An off-centre donor in a flat parabolic wire and a perpendicular magnetic field

The confinement has ω_x = 2, and B = 2 lies along z. In effective atomic units and without spin, H = ½(p + A)² + 2(x − 1)² − 1/r, with A = (0, 2x). Enclose E, the lowest level, in the 2D continuum.

Bounds, including intermediate ones, are rounded outwards (lower ones down, upper ones up). Gaps and percentages come from the printed numbers.

Expanded, H = H₀ − 1/r with H₀ = ½p² + 4x² − 4x + 2x p_y + 2. Its normal modes have Ω⁴ − 8Ω² = 0, or Ω = 0 and 2.828. So its spectrum starts at E₀ ≈ 1.414.

By the diamagnetic inequality, 0.47(p + A)² − 1/r ≥ −2/0.94. The rest of H is at least 0.252, so E ≥ −1.876. Giving 0.165p² to the attraction puts its level n = 1/2 at −2/0.33. Then H₀ − 0.165p² has Ω⁴ − 5.36Ω² = 0, or Ω = 0 and 2.315; and a classical minimum of −33/17, so it's at least −0.784. Together, E ≥ −6.845. From above, the trial function e^(−λr) with n, m = 1/2, 0 has ⟨H⟩ = 0.5λ² − 2λ + 2 + 3/λ², and λ = 2.4 gives E ≤ 0.601.

To prove E ≥ ε, show that H − ε has no negative eigenvalue. For a share t of the kinetic energy, write H − ε = [t(p² + λ²)/2 − 1/r] + W. The bracket is diagonal in the Sturmians, which are Coulomb functions with the common exponent λ and ⟨1/r⟩ = 1. Its entries are tλn − 1, with n = radial nodes + |m| + ½, so only the first few are negative. If W ≥ 0, then W ≥ WP(PWP)⁻¹PW for any projector P (Aronszajn), and with P on a few Sturmians that leaves a finite matrix. For one function φ, with w = ⟨s, Wφ⟩ on each Sturmian s, the determinant changes sign, so that one negative eigenvalue is lifted, if ⟨φ, Wφ⟩ + Σw²/(tλn − 1) < 0. Sturmians left out of a table have w = 0.

Take t = 0.24, λ = 3.5 and ε = −1.4. Then H₀ − 0.12p² has Ω⁴ − 6.08Ω² = 0, or Ω = 0 and 2.46577; and a classical minimum of −12/13, so it's at least 0.30980. That is at least ε + tλ²/2 = 0.07, so W ≥ 0. For the single Sturmian φ with n, m = 1/2, 0,
  Wφ = [1.33/r − 2.725 + 4x² − 4x + 2x p_y]φ.
The table has each operator's element between s and φ at λ = 1. By scaling, w is their sum with the weights −2.725/3.5 ≈ −0.77857, 4/3.5³ ≈ 0.093294, −4/3.5² ≈ −0.32653 and 2/3.5 ≈ 0.57143, plus 1.33 for s = φ.
s (n, m) | overlap | x² | x | x p_y | w | tλn − 1 | w²/(tλn − 1)
1/2, 0 | 1/2 | 3/8 | 0 | 0 | 0.9757 | −0.58 | −1.641
3/2, 0 | −1/2 | −9/8 | 0 | 0 | 0.2843 | 0.26 | 0.3109
3/2, 1 | 0 | 0 | 3√2/8 | 0 | −0.1732 | 0.26 | 0.1154
3/2, −1 | 0 | 0 | 3√2/8 | 0 | −0.1732 | 0.26 | 0.1154
5/2, 0 | 0 | 9/8 | 0 | 0 | 0.1050 | 1.1 | 0.01002
5/2, 1 | 0 | 0 | −√6/8 | 0 | 0.09998 | 1.1 | 0.0091
5/2, −1 | 0 | 0 | −√6/8 | 0 | 0.09998 | 1.1 | 0.0091
5/2, 2 | 0 | 5√6/16 | 0 | √6/8 | 0.2464 | 1.1 | 0.05519
5/2, −2 | 0 | 5√6/16 | 0 | −√6/8 | −0.1036 | 1.1 | 0.0098
7/2, 0 | 0 | −3/8 | 0 | 0 | −0.03499 | 1.94 | 6.3e-4
7/2, 2 | 0 | −√30/16 | 0 | 0 | −0.03194 | 1.94 | 5.3e-4
7/2, −2 | 0 | −√30/16 | 0 | 0 | −0.03194 | 1.94 | 5.3e-4
The last column and ⟨φ, Wφ⟩ = 0.9757 add up to −0.029 < 0. That lifts the bracket's only negative entry, so E ≥ −1.4.

Now P takes all Sturmians with n ≤ N. The upper bound is Rayleigh–Ritz's in the same shells, with its own λ, and both are checked in interval arithmetic.
N | functions | λ | t | lower | upper | gap/binding | seconds, given λ
1/2 | 1 | 3.5 | 0.24 | −1.4 | 0.61 | 1.3 | 0.01
3/2 | 4 | 3.5 | 0.2 | −0.69 | 0.19 | 0.57 | 0.01
5/2 | 9 | 4 | 0.15 | −0.33 | 0.01 | 0.22 | 0.01
9/2 | 25 | 4 | 0.138 | −0.182 | −0.101 | 0.052 | 0.02
13/2 | 49 | 4 | 0.135 | −0.145 | −0.1236 | 0.014 | 0.03
19/2 | 100 | 5 | 0.098 | −0.1320 | −0.12908 | 0.0019 | 0.03
27/2 | 196 | 5 | 0.098 | −0.12984 | −0.129650 | 1.2e-4 | 0.07
39/2 | 400 | 6 | 0.073 | −0.1296752 | −0.12967261 | 1.7e-6 | 0.3
51/2 | 676 | 6 | 0.073 | −0.129672883 | −0.129672846 | 2.4e-8 | 1
With E₀ ≈ 1.4142135624, the binding energy obeys 1.543886408 ≤ E₀ − E ≤ 1.543886446, and relative gaps use its lower end. The earlier lower bounds fall short of the best upper one by 113% (diamagnetic inequality), 435% (shared kinetic energy) and 82% (one-function projection). For a host like InAs (mass 0.023, permittivity 15) the energy unit is 2.78 meV, so this level lies about 4.29 meV below E₀ at 1.11 T.

Perturbation theory from −2 adds 2.75 at first order, and −159/256 (|m| = 0), −1.3125 (|m| = 1) and −133/256 (|m| = 2) at second order. Its total, −1.70, is below the best lower bound by 102% of the binding energy.

Keeping only the lowest angular momenta, at N = 27/2 and the same λ, with t searched afresh:
max abs(m) | its weight in ψ at N = 51/2 (uncertified) | lower | upper
0 | 0.7514 | −1.06 | 0.55
1 | 0.1586 | −0.56 | 0.14
2 | 0.0689 | −0.27 | −0.060
3 | 0.0162 | −0.184 | −0.106
4 | 0.0042 | −0.152 | −0.1242

The best Ritz function's moments (uncertified), with the first trial's in brackets, are ⟨1/r⟩ ≈ 3.36 (4.80), ⟨x²⟩ ≈ 0.326 (0.130), ⟨y²⟩ ≈ 0.211 (0.130), ⟨x⟩ ≈ 0.358 (0) and ⟨L_z⟩ ≈ −0.265 (0).

Varying the offset, which leaves E₀ the same:
offset | binding at least | at most
0.1 | 2.9873 | 2.9874
0.6 | 2.4475 | 2.4478
1 | 1.5438 | 1.5439
1.3 | 0.8376 | 0.8380

The lowest level of H + gx is concave in g, and its slope is the mean ⟨x⟩. So the chords between lower bounds at ±g and E ≤ −0.129672846 enclose that mean.
g | lower at g | lower at −g | mean ≥ | ≤
1 | 0.141877976 | −0.644765640 | 0.27 | 0.52
0.1 | −0.094997435 | −0.166566116 | 0.346 | 0.369
0.01 | −0.126108828 | −0.133259095 | 0.3564 | 0.3587